Lehmann's and Ritz's bounds from two functions for a well between two plateaus

(a) A particle on the line has H = −d²/dx² + V with V = −2 tanh³x + 12 tanh²x (ħ²/2m = 1). E₀ < E₁ < … are its levels. Enclose E₀ and E₁ with 2 × 2 matrices.
(b) As in (a), with V = −4 tanh³x + 12 tanh²x.

Bounds, including those on roots, are rounded outwards (lower ones down, upper ones up). Percentage gaps come from the rounded numbers as printed.

(a) Put t = tanh x ∈ (−1, 1), so that t′ = 1 − t² and V = 12t² − 2t³, which tends to 14 on the left and 10 on the right.

Let E₂ mean the edge of the continuum if there is no third level. The Rosen–Morse potential V₀ = 12t² − 3t/2 has levels eₙ = 12 − (3 − n)² − (9/16)/(3 − n)² while 3 − n > √3/2, and a continuum from 21/2. Since
  V − V₀ + 1/2 = −2t³ + 3t/2 + 1/2 = 2(1 − t)(t + 1/2)² ≥ 0
min–max gives E₂ ≥ 167/16 − 1/2 = 159/16 > 49/5.

Put K = H − 49/5, and take χ₁ = φ = e^(x/2) sech²x and χ₂ = tφ. Then Kχ₁ = (−2t³ + 6t² + 2t − 161/20)φ and Kχ₂ = (−2t⁴ + 3t² − 41t/20 − 1)φ. Averaging over the normalized φ², (n + 4)⟨tⁿ⁺¹⟩ = n⟨tⁿ⁻¹⟩ + ⟨tⁿ⟩, so ⟨t⟩ = 1/4, ⟨t²⟩ = 1/4, ⟨t³⟩ = 1/8, ⟨t⁴⟩ = 1/8, ⟨t⁵⟩ = 5/64, ⟨t⁶⟩ = 5/64, ⟨t⁷⟩ = 7/128 and ⟨t⁸⟩ = 7/128. Then
  A₁₁ = (χ₁, Kχ₁) = ⟨−2t³ + 6t² + 2t − 161/20⟩ = −1/4 + 3/2 + 1/2 − 161/20 = −63/10
  A₁₂ = (χ₁, Kχ₂) = ⟨−2t⁴ + 3t² − 41t/20 − 1⟩ = −1/4 + 3/4 − 41/80 − 1 = −81/80
  A₂₂ = (χ₂, Kχ₂) = ⟨−2t⁵ + 3t³ − 41t²/20 − t⟩ = −5/32 + 3/8 − 41/80 − 1/4 = −87/160
  B₁₁ = (Kχ₁, Kχ₁) = ⟨4t⁶ − 24t⁵ + 28t⁴ + 281t³/5 − 463t²/5 − 161t/5 + 25921/400⟩ = 5/16 − 15/8 + 7/2 + 281/40 − 463/20 − 161/20 + 25921/400 = 8513/200
  B₁₂ = (Kχ₁, Kχ₂) = ⟨4t⁷ − 12t⁶ − 10t⁵ + 191t⁴/5 − 43t³/10 − 137t²/4 + 5801t/400 + 161/20⟩ = 7/32 − 15/16 − 25/32 + 191/40 − 43/80 − 137/16 + 5801/1600 + 161/20 = 9361/1600
  B₂₂ = (Kχ₂, Kχ₂) = ⟨4t⁸ − 12t⁶ + 41t⁵/5 + 13t⁴ − 123t³/10 − 719t²/400 + 41t/10 + 1⟩ = 7/32 − 15/16 + 41/64 + 13/8 − 123/80 − 719/1600 + 41/40 + 1 = 317/200
and the overlaps are S = [[1, 1/4], [1/4, 1/4]]. A is negative definite, with determinant 15363/6400.

Write E = 49/5 − s. Ritz's det(A + sS) = 0 is 400s² − 3440s + 5121 = 0, with roots of at least 6.684 and 1.915. Lehmann's det(B + sA) = 0 is 2048400s² − 18161240s + 28361141 = 0, with roots of at most 6.843 and 2.024. The latter is Ritz's method for 1/K on the vectors Kχ, and gives lower bounds on E₀ and E₁, since K has no third negative level.

So 2.957 ≤ E₀ ≤ 3.116 and 7.776 ≤ E₁ ≤ 7.885, gaps of 3.3% and 2.2% of the numerical spacing. The uncertified numerical values are 2.9839 and 7.8405.

(b) Put t = tanh x ∈ (−1, 1), so that t′ = 1 − t² and V = 12t² − 4t³, which tends to 16 on the left and 8 on the right.

The Rosen–Morse potential V₀ = 12t² − 3t has levels eₙ = 12 − (3 − n)² − (9/4)/(3 − n)² while 3 − n > √6/2, and a continuum from 9. Since
  V − V₀ + 1 = −4t³ + 3t + 1 = 4(1 − t)(t + 1/2)² ≥ 0
min–max gives E₂ ≥ 9 − 1 = 8.

Put K = H − 8, and take χ₁ = φ = e^x·sech²x and χ₂ = tφ. Then Kχ₁ = (−4t³ + 6t² + 4t − 7)φ and Kχ₂ = (−4t⁴ + 6t² − t − 2)φ. Averaging over the normalized φ², (n + 4)⟨tⁿ⁺¹⟩ = n⟨tⁿ⁻¹⟩ + 2⟨tⁿ⟩, so ⟨t⟩ = 1/2, ⟨t²⟩ = 2/5, ⟨t³⟩ = 3/10, ⟨t⁴⟩ = 9/35, ⟨t⁵⟩ = 3/14, ⟨t⁶⟩ = 4/21, ⟨t⁷⟩ = 1/6 and ⟨t⁸⟩ = 5/33. Then
  A₁₁ = (χ₁, Kχ₁) = ⟨−4t³ + 6t² + 4t − 7⟩ = −6/5 + 12/5 + 2 − 7 = −19/5
  A₁₂ = (χ₁, Kχ₂) = ⟨−4t⁴ + 6t² − t − 2⟩ = −36/35 + 12/5 − 1/2 − 2 = −79/70
  A₂₂ = (χ₂, Kχ₂) = ⟨−4t⁵ + 6t³ − t² − 2t⟩ = −6/7 + 9/5 − 2/5 − 1 = −16/35
  B₁₁ = (Kχ₁, Kχ₁) = ⟨16t⁶ − 48t⁵ + 4t⁴ + 104t³ − 68t² − 56t + 49⟩ = 64/21 − 72/7 + 36/35 + 156/5 − 136/5 − 28 + 49 = 1973/105
  B₁₂ = (Kχ₁, Kχ₂) = ⟨16t⁷ − 24t⁶ − 40t⁵ + 68t⁴ + 26t³ − 58t² − t + 14⟩ = 8/3 − 32/7 − 60/7 + 612/35 + 39/5 − 116/5 − 1/2 + 14 = 1073/210
  B₂₂ = (Kχ₂, Kχ₂) = ⟨16t⁸ − 48t⁶ + 8t⁵ + 52t⁴ − 12t³ − 23t² + 4t + 4⟩ = 80/33 − 64/7 + 12/7 + 468/35 − 18/5 − 46/5 + 2 + 4 = 362/231
and the overlaps are S = [[1, 1/2], [1/2, 2/5]]. A is negative definite, with determinant 2271/4900.

Write E = 8 − s. Ritz's det(A + sS) = 0 is 245s² − 1386s + 757 = 0, with roots of at least 5.044 and 0.612. Lehmann's det(B + sA) = 0 is 24981s² − 162346s + 179989 = 0, with roots of at most 5.081 and 1.419.

So 2.919 ≤ E₀ ≤ 2.956 and 6.581 ≤ E₁ ≤ 7.388, gaps of 0.85% and 19% of the numerical spacing. The uncertified numerical values are 2.9331 and 7.2933.